Testing a trial state with one node for a quartic single well

(a) A particle on the line has H = −d²/dx² + V with V = 9x⁴ + x²/4 − x/2 (ħ²/2m = 1). E₀ < E₁ < … are its levels. The state ψ = (1/3 + x)φ with φ = e^(−3x²/2) has as many nodes as the eigenfunction of E₁, and mean energy C. Prove or refute the claim E₁ ≤ C.
(b) As in (a), with V = 9x⁴ + 4x² − x/2 and ψ = (1/4 + x)φ.
(c) As in (a), with V = 9x⁴ + 9x² − x/2, ψ = (1/4 + x)φ and φ = e^(−2x²).

Bounds are rounded outwards (lower ones down, upper ones up), and C is rounded towards E₁. Gaps and percentages come from the rounded numbers as printed.

(a) The variational principle covers the trial state only if it is orthogonal to the exact lowest state. Here ψ′/φ = −3x² − x + 1. Averaging over the normalized φ², x is Gaussian with mean 0 and variance 1/6, so ⟨x⟩ = 0, ⟨x²⟩ = 1/6, ⟨x³⟩ = 0, ⟨x⁴⟩ = 1/12, ⟨x⁵⟩ = 0 and ⟨x⁶⟩ = 5/72. Then
  norm = ⟨x² + 2x/3 + 1/9⟩ = 1/6 + 1/9 = 5/18
  kinetic = ⟨9x⁴ + 6x³ − 5x² − 2x + 1⟩ = 3/4 − 5/6 + 1 = 11/12
  potential = ⟨9x⁶ + 6x⁵ + 5x⁴/4 − x³/3 − 11x²/36 − x/18⟩ = 5/8 + 5/48 − 11/216 = 293/432
so C = (11/12 + 293/432)/(5/18) = 689/120 < 5.75.

The harmonic potential V₀ = 9x² − 3x/5 has levels eₙ = 3(2n + 1) − 1/100. Since
  V − V₀ + 7/3 = 9x⁴ − 35x²/4 + x/10 + 7/3 = 9(x² − 1/2)² + (1/4)(x + 1/5)² + 11/150 ≥ 0
min–max gives E₁ ≥ 899/100 − 7/3 = 1997/300. That exceeds C, so the claim is false.

A second Ritz value is always an upper bound. Take φ = e^(−7x²/4) and the orthogonal χ = xφ. Matrix elements are taken as (g, Hh) = ∫(g′h′ + Vgh). Averaging over the normalized φ², x is Gaussian with mean 0 and variance 1/7, so ⟨x⟩ = 0, ⟨x²⟩ = 1/7, ⟨x³⟩ = 0, ⟨x⁴⟩ = 3/49, ⟨x⁵⟩ = 0 and ⟨x⁶⟩ = 15/343. Then
  (φ, Hφ) = ⟨9x⁴ + 25x²/2 − x/2⟩ = 27/49 + 25/14 = 229/98
  (φ, Hχ) = ⟨9x⁵ + 25x³/2 − x²/2 − 7x/2⟩ = −1/14
  (χ, Hχ) = ⟨9x⁶ + 25x⁴/2 − x³/2 − 7x² + 1⟩ = 135/343 + 75/98 − 1 + 1 = 795/686
  ‖χ‖² = ⟨x²⟩ = 1/7
The Ritz values solve (E − 229/98)(E − 795/98) = 1/28, so E₀ ≤ 256/49 − √((283/98)² + 1/28) < 2.34 and E₁ ≤ 256/49 + √((283/98)² + 1/28) < 8.12.

So 6.65 ≤ E₁ ≤ 8.12, a gap of 25% of the spacing E₁ − E₀ (5.77). Numerically (uncertified) E₁ ≈ 8.011. On the same scale the lower bound misses it by 24%, and the upper by 1.9%.

(b) Here ψ′/φ = −3x² − 3x/4 + 1. Averaging over the normalized φ², x is Gaussian with mean 0 and variance 1/6, so ⟨x⟩ = 0, ⟨x²⟩ = 1/6, ⟨x³⟩ = 0, ⟨x⁴⟩ = 1/12, ⟨x⁵⟩ = 0 and ⟨x⁶⟩ = 5/72. Then
  norm = ⟨x² + x/2 + 1/16⟩ = 1/6 + 1/16 = 11/48
  kinetic = ⟨9x⁴ + 9x³/2 − 87x²/16 − 3x/2 + 1⟩ = 3/4 − 29/32 + 1 = 27/32
  potential = ⟨9x⁶ + 9x⁵/2 + 73x⁴/16 + 3x³/2 − x/32⟩ = 5/8 + 73/192 = 193/192
so C = (27/32 + 193/192)/(11/48) = 355/44 < 8.07.

The harmonic potential V₀ = 100x²/9 − 10x/27 has levels eₙ = (10/3)(2n + 1) − 1/324. Since
  V − V₀ + 3/2 = 9x⁴ − 64x²/9 − 7x/54 + 3/2 = 9(x² − 2/5)² + (4/45)(x − 35/48)² + 1651/129600 ≥ 0
min–max gives E₁ ≥ 3239/324 − 3/2 = 2753/324. That exceeds C, so the claim is false.

Take φ = e^(−2x²) and the orthogonal χ = xφ. Averaging over the normalized φ², x is Gaussian with mean 0 and variance 1/8, so ⟨x⟩ = 0, ⟨x²⟩ = 1/8, ⟨x³⟩ = 0, ⟨x⁴⟩ = 3/64, ⟨x⁵⟩ = 0 and ⟨x⁶⟩ = 15/512. Then
  (φ, Hφ) = ⟨9x⁴ + 20x² − x/2⟩ = 27/64 + 5/2 = 187/64
  (φ, Hχ) = ⟨9x⁵ + 20x³ − x²/2 − 4x⟩ = −1/16
  (χ, Hχ) = ⟨9x⁶ + 20x⁴ − x³/2 − 8x² + 1⟩ = 135/512 + 15/16 − 1 + 1 = 615/512
  ‖χ‖² = ⟨x²⟩ = 1/8
The Ritz values solve (E − 187/64)(E − 615/64) = 1/32, so E₀ ≤ 401/64 − √((107/32)² + 1/32) < 2.92 and E₁ ≤ 401/64 + √((107/32)² + 1/32) < 9.62.

So 8.49 ≤ E₁ ≤ 9.62, a gap of 17% of the spacing E₁ − E₀ (6.70). Numerically (uncertified) E₁ ≈ 9.542. On the same scale the lower bound misses it by 16%, and the upper by 1.2%.

(c) Here ψ′/φ = −4x² − x + 1. Averaging over the normalized φ², x is Gaussian with mean 0 and variance 1/8, so ⟨x⟩ = 0, ⟨x²⟩ = 1/8, ⟨x³⟩ = 0, ⟨x⁴⟩ = 3/64, ⟨x⁵⟩ = 0 and ⟨x⁶⟩ = 15/512. Then
  norm = ⟨x² + x/2 + 1/16⟩ = 1/8 + 1/16 = 3/16
  kinetic = ⟨16x⁴ + 8x³ − 7x² − 2x + 1⟩ = 3/4 − 7/8 + 1 = 7/8
  potential = ⟨9x⁶ + 9x⁵/2 + 153x⁴/16 + 4x³ + 5x²/16 − x/32⟩ = 135/512 + 459/1024 + 5/128 = 769/1024
so C = (7/8 + 769/1024)/(3/16) = 555/64 < 8.672.

The harmonic potential V₀ = 16x² − 2x/5 has levels eₙ = 4(2n + 1) − 1/400. Since
  V − V₀ + 3/2 = 9x⁴ − 7x² − x/10 + 3/2 = 9(x² − 2/5)² + (1/5)(x − 1/4)² + 19/400 ≥ 0
min–max gives E₁ ≥ 4799/400 − 3/2 = 4199/400. That exceeds C, so the claim is false.

Take φ = e^(−9x²/4) and the orthogonal χ = xφ. Averaging over the normalized φ², x is Gaussian with mean 0 and variance 1/9, so ⟨x⟩ = 0, ⟨x²⟩ = 1/9, ⟨x³⟩ = 0, ⟨x⁴⟩ = 1/27, ⟨x⁵⟩ = 0 and ⟨x⁶⟩ = 5/243. Then
  (φ, Hφ) = ⟨9x⁴ + 117x²/4 − x/2⟩ = 1/3 + 13/4 = 43/12
  (φ, Hχ) = ⟨9x⁵ + 117x³/4 − x²/2 − 9x/2⟩ = −1/18
  (χ, Hχ) = ⟨9x⁶ + 117x⁴/4 − x³/2 − 9x² + 1⟩ = 5/27 + 13/12 − 1 + 1 = 137/108
  ‖χ‖² = ⟨x²⟩ = 1/9
The Ritz values solve (E − 43/12)(E − 137/12) = 1/36, so E₀ ≤ 15/2 − √((47/12)² + 1/36) = 15/2 − √2213/12 < 3.580 and E₁ ≤ 15/2 + √((47/12)² + 1/36) = 15/2 + √2213/12 < 11.421.

So 10.497 ≤ E₁ ≤ 11.421, a gap of 12% of the spacing E₁ − E₀ (7.84). Numerically (uncertified) E₁ ≈ 11.3711. On the same scale the lower bound misses it by 11%, and the upper by 0.64%.